Density-matrix bounds for NSS as the N–S1 bond stretches, (7e, 7o)

The model geometry is Cs, with these bond lengths in Å: N–S1 1.55; S1–S2 1.94. Angle: S2–S1–N 117°. From there N–S1 is set to r = 1.3, 1.55, 1.9, 2.2, 2.6, 3.1 and 3.9 Å, the pieces moving rigidly. At each point H is the Coulomb Hamiltonian of 7 electrons in the 7 natural orbitals of a ²A′ CASSCF/cc-pVDZ solution, with 16 inner orbitals (13 a′, 3 a″) kept full. This finite model is defined by its integrals in double precision, and its lower bounds say nothing about the continuum.

Orbitals at 1.55 Å (Cs labels; main atomic weights):
1 (a′): σ(S1–S2); S1 3p 55%, S2 3p 20%
2 (a′): σ(N–S1); N 2p 53%, S1 3p 38%
3 (a″): mixed π; N 2p 54%, S1 3p 25%
4 (a′): on N; N 2p 82%, S2 3p 9%
5 (a″): π*(N–S1, S1–S2); N 2p 44%, S1 3p 38%
6 (a′): σ*(N–S1); S1 3p 39%, N 2p 31%
7 (a′): σ*(S1–S2); S1 3p 28%, S2 3p 24%, non-valence 35%

E(r) is H's lowest doublet eigenvalue, in millihartree (mEh) from −849.383 hartree. The correlation energy will mean its depth below Φ, the high-spin determinant of these orbitals with most weight in that state. How do the lower bounds hold up along this path, and what do they prove about its shape?

Energy bounds are rounded outwards (lower ones down, upper ones up). The gaps and percentages that follow come from the printed numbers.

⟨H⟩ is linear in the one- and two-electron density matrices (the moments), so its minimum under conditions that every state obeys is a lower bound, here certified in interval arithmetic. The minimizing moments are called the optimum. With annihilators a, occupations n = a†a and their total N, ⟨B†B⟩ ≥ 0 for any linear combination B of monomials aa (D), a†a† (Q) or a†a (G). For aaa (T1) or a†aa (T2), the three-electron terms cancel in ⟨B†B + BB†⟩ ≥ 0. With S_z = S = 1/2, the sum rules are ⟨X(N↑ − 4)⟩ = ⟨X(N↓ − 3)⟩ = ⟨XS₊⟩ = 0 for X = 1 or a†a.

Full CI gives the trial state Ψ (²A′), which is numerically exact, so the gaps below are the lower bounds' own slack.
r | natural occupations | weight of Φ | correlation energy | E ≤
1.3 Å | 1.98 1.97 1.95 1.01 0.05 0.02 0.02 | 0.94 | 97.2 | −27.253
1.55 Å | 1.98 1.97 1.88 1.00 0.12 0.03 0.02 | 0.91 | 110 | −110.215
1.9 Å | 1.98 1.91 1.53 1.00 0.47 0.09 0.02 | 0.67 | 166 | −85.307
2.2 Å | 1.98 1.74 1.26 1.00 0.74 0.26 0.02 | 0.44 | 237 | −66.777
2.6 Å | 1.98 1.41 1.10 1.00 0.90 0.59 0.02 | 0.26 | 324 | −62.484
3.1 Å | 1.98 1.18 1.03 1.00 0.97 0.82 0.02 | 0.17 | 400 | −64.355
3.9 Å | 1.98 1.05 1.01 1.00 0.99 0.95 0.02 | 0.14 | 467 | −64.934
At 2.2 Å, 2.6 Å, 3.1 Å and 3.9 Å, Φ is a poor reference. It may lie well above the Hartree–Fock determinant, which would make the relative gaps there look smaller.

Lower bounds, with each gap as a share of the correlation energy:
r | DQ | DQG | DQG+T1 | DQG+T1+T2
1.3 Å | −496 (482%) | −33.00 (5.9%) | −29.89 (2.7%) | −27.546 (0.30%)
1.55 Å | −791 (619%) | −119.19 (8.2%) | −114.53 (3.9%) | −110.806 (0.54%)
1.9 Å | −1189 (665%) | −97.01 (7.1%) | −90.28 (3.0%) | −86.261 (0.57%)
2.2 Å | −1435 (577%) | −75.79 (3.8%) | −69.18 (1.0%) | −67.283 (0.21%)
2.6 Å | −1629 (483%) | −67.47 (1.5%) | −63.067 (0.18%) | −62.609 (0.039%)
3.1 Å | −1772 (427%) | −66.032 (0.42%) | −64.460 (0.026%) | −64.373 (0.0045%)
3.9 Å | −1925 (398%) | −65.650 (0.15%) | −64.958 (0.0051%) | −64.937 (0.00064%)
mean seconds | 0.3 | 0.5 | 1.0 | 7.2

Next is the DQG optimum, uncertified. An eigenvalue is the least value of a condition's mean square over B with coefficients of norm 1 (– if above −10⁻⁵).
r | DQG gap | largest difference from Ψ's occupations | T1 eigenvalue | T2 eigenvalue | gap closed by T1
1.3 Å | 5.747 | 0.0085 | −0.0032 | −0.0052 | 54%
1.55 Å | 8.975 | 0.018 | −0.0058 | −0.010 | 52%
1.9 Å | 11.703 | 0.028 | −0.014 | −0.023 | 58%
2.2 Å | 9.013 | 0.044 | −0.027 | −0.040 | 73%
2.6 Å | 4.986 | 0.046 | −0.044 | −0.068 | 88%
3.1 Å | 1.677 | 0.035 | −0.042 | −0.069 | 94%
3.9 Å | 0.716 | 0.010 | −0.060 | −0.10 | 97%

At 1.55 Å, Ψ has the leading weights |2221000⟩ 0.905, |2201200⟩ 0.037, |2111110⟩ 0.011 (digits are occupations of that point's natural orbitals, in order). The DQG optimum violates T2, for example on orbitals 2 [σ(N–S1)], 6 [σ*(N–S1)] and 7 [σ*(S1–S2)]. For B = a†₇↑a₆↑a₂↑ (braces are anticommutators), {B†, B} = n₂↑n₆↑(1−n₇↑) + (1−n₂↑)(1−n₆↑)n₇↑ = n₇↑ + n₂↑n₆↑ − n₂↑n₇↑ − n₆↑n₇↑ has the mean 0.0024 in Ψ, but −0.0017 in that optimum. Alone, this inequality gives E ≥ −119.13, closing 0.7% of the gap.

That optimum also violates T1, for example on orbitals 1 [σ(S1–S2)], 4 [on N] and 7 [σ*(S1–S2)]. For B = a₇↓a₄↓a₁↓, {B†, B} = n₁↓n₄↓n₇↓ + (1−n₁↓)(1−n₄↓)(1−n₇↓) = 1 − n₁↓ − n₄↓ − n₇↓ + n₁↓n₄↓ + n₁↓n₇↓ + n₄↓n₇↓ has the mean 0.0009 in Ψ, but −0.0019 in that optimum. Alone, this inequality gives E ≥ −119.14, closing 0.6% of the gap.

At 1.9 Å, where the DQG gap is largest in mEh, Ψ has the leading weights |2221000⟩ 0.666, |2201200⟩ 0.153, |2211100⟩ 0.109. The DQG optimum violates T2, for example on orbitals 2 [σ(N–S1)], 4 [N 2p] and 6 [σ*(N–S1)]. Take B₁ = a†₄↑a₂↓a₂↑ and B₂ = a†₄↓a₆↓a₂↓.
rounded mean of | Ψ | DQG
{B₁†, B₁} = n₂↑n₂↓(1−n₄↑) + (1−n₂↑)(1−n₂↓)n₄↑ = n₄↑ + n₂↑n₂↓ − n₂↑n₄↑ − n₂↓n₄↑ | 0.102 | 0.094
{B₂†, B₂} = n₂↓(1−n₄↓)n₆↓ + (1−n₂↓)n₄↓(1−n₆↓) | 0.011 | 0.000
{B₁†, B₂} = −[n₂↓ + (1−n₂↓)]a†₂↑a†₄↓a₆↓a₄↑ = −a†₂↑a†₄↓a₆↓a₄↑ | −0.027 | −0.029
In the last column B₂ has a mean square of about zero, which by Cauchy–Schwarz leaves no room for such a cross term. For B = B₁ + 3B₂, ⟨B†B + BB†⟩ = 0.094 + 9×0.000 − 6×0.029 = −0.080, against 0.039 in Ψ. Alone, this 2×2 block gives E ≥ −96.86, closing 1.3% of the gap.

That optimum also violates T1, for example on orbitals 2 [σ(N–S1)], 4 [N 2p] and 6 [σ*(N–S1)]. Take B₁ = a₆↓a₆↑a₄↑ and B₂ = a₆↑a₄↓a₂↑.
rounded mean of | Ψ | DQG
{B₁†, B₁} = n₄↑n₆↑n₆↓ + (1−n₄↑)(1−n₆↑)(1−n₆↓) = 1 − n₄↑ − n₆↑ − n₆↓ + n₄↑n₆↑ + n₄↑n₆↓ + n₆↑n₆↓ | 0.101 | 0.095
{B₂†, B₂} = n₂↑n₄↓n₆↑ + (1−n₂↑)(1−n₄↓)(1−n₆↑) | 0.010 | 0.000
{B₁†, B₂} = −[n₆↑ + (1−n₆↑)]a†₄↑a†₆↓a₄↓a₂↑ = −a†₄↑a†₆↓a₄↓a₂↑ | −0.027 | −0.029
In the last column B₂ has a mean square of about zero, which by Cauchy–Schwarz leaves no room for such a cross term. For B = B₁ + 3B₂, ⟨B†B + BB†⟩ = 0.095 + 9×0.000 − 6×0.029 = −0.079, against 0.029 in Ψ. Alone, this 2×2 block gives E ≥ −96.88, closing 1.1% of the gap.

At 3.9 Å, Ψ has the leading weights |2111110⟩ 0.164, |2221000⟩ 0.135, |2201200⟩ 0.132. The DQG optimum violates T1, for example on orbitals 2 [σ(N–S1)], 3 [mixed π], 5 [π*(N–S1, S1–S2)] and 6 [σ*(N–S1)]. Take B₁ = a₆↓a₆↑a₃↑ and B₂ = a₆↑a₅↑a₂↓.
rounded mean of | Ψ | DQG
{B₁†, B₁} = n₃↑n₆↑n₆↓ + (1−n₃↑)(1−n₆↑)(1−n₆↓) = 1 − n₃↑ − n₆↑ − n₆↓ + n₃↑n₆↑ + n₃↑n₆↓ + n₆↑n₆↓ | 0.330 | 0.424
{B₂†, B₂} = n₂↓n₅↑n₆↑ + (1−n₂↓)(1−n₅↑)(1−n₆↑) | 0.055 | 0.023
{B₁†, B₂} = −[n₆↑ + (1−n₆↑)]a†₃↑a†₆↓a₅↑a₂↓ = −a†₃↑a†₆↓a₅↑a₂↓ | 0.111 | 0.146
In the last column the cross term's size exceeds the Cauchy–Schwarz limit √(0.424×0.023) = 0.099. For B = B₁ − 3B₂, ⟨B†B + BB†⟩ = 0.424 + 9×0.023 − 6×0.146 = −0.245, against 0.159 in Ψ. Alone, this 2×2 block gains next to nothing.

One point's lower bound and another's upper bound enclose E(3.9 Å) − E(1.55 Å), which the trial energies put at 45.281.
conditions | at least | at most | width over that
DQG | −65.650 − (−110.215) = 44.565 | −64.934 − (−119.19) = 54.256 | 21%
DQG+T1 | −64.958 − (−110.215) = 45.257 | −64.934 − (−114.53) = 49.596 | 9.6%
DQG+T1+T2 | −64.937 − (−110.215) = 45.278 | −64.934 − (−110.806) = 45.872 | 1.3%
DQG proves that 1.55 Å is the lowest of these points in this orbital space, whereas DQ cannot rule out 1.3 Å, 1.9 Å, 2.2 Å, 2.6 Å, 3.1 Å or 3.9 Å.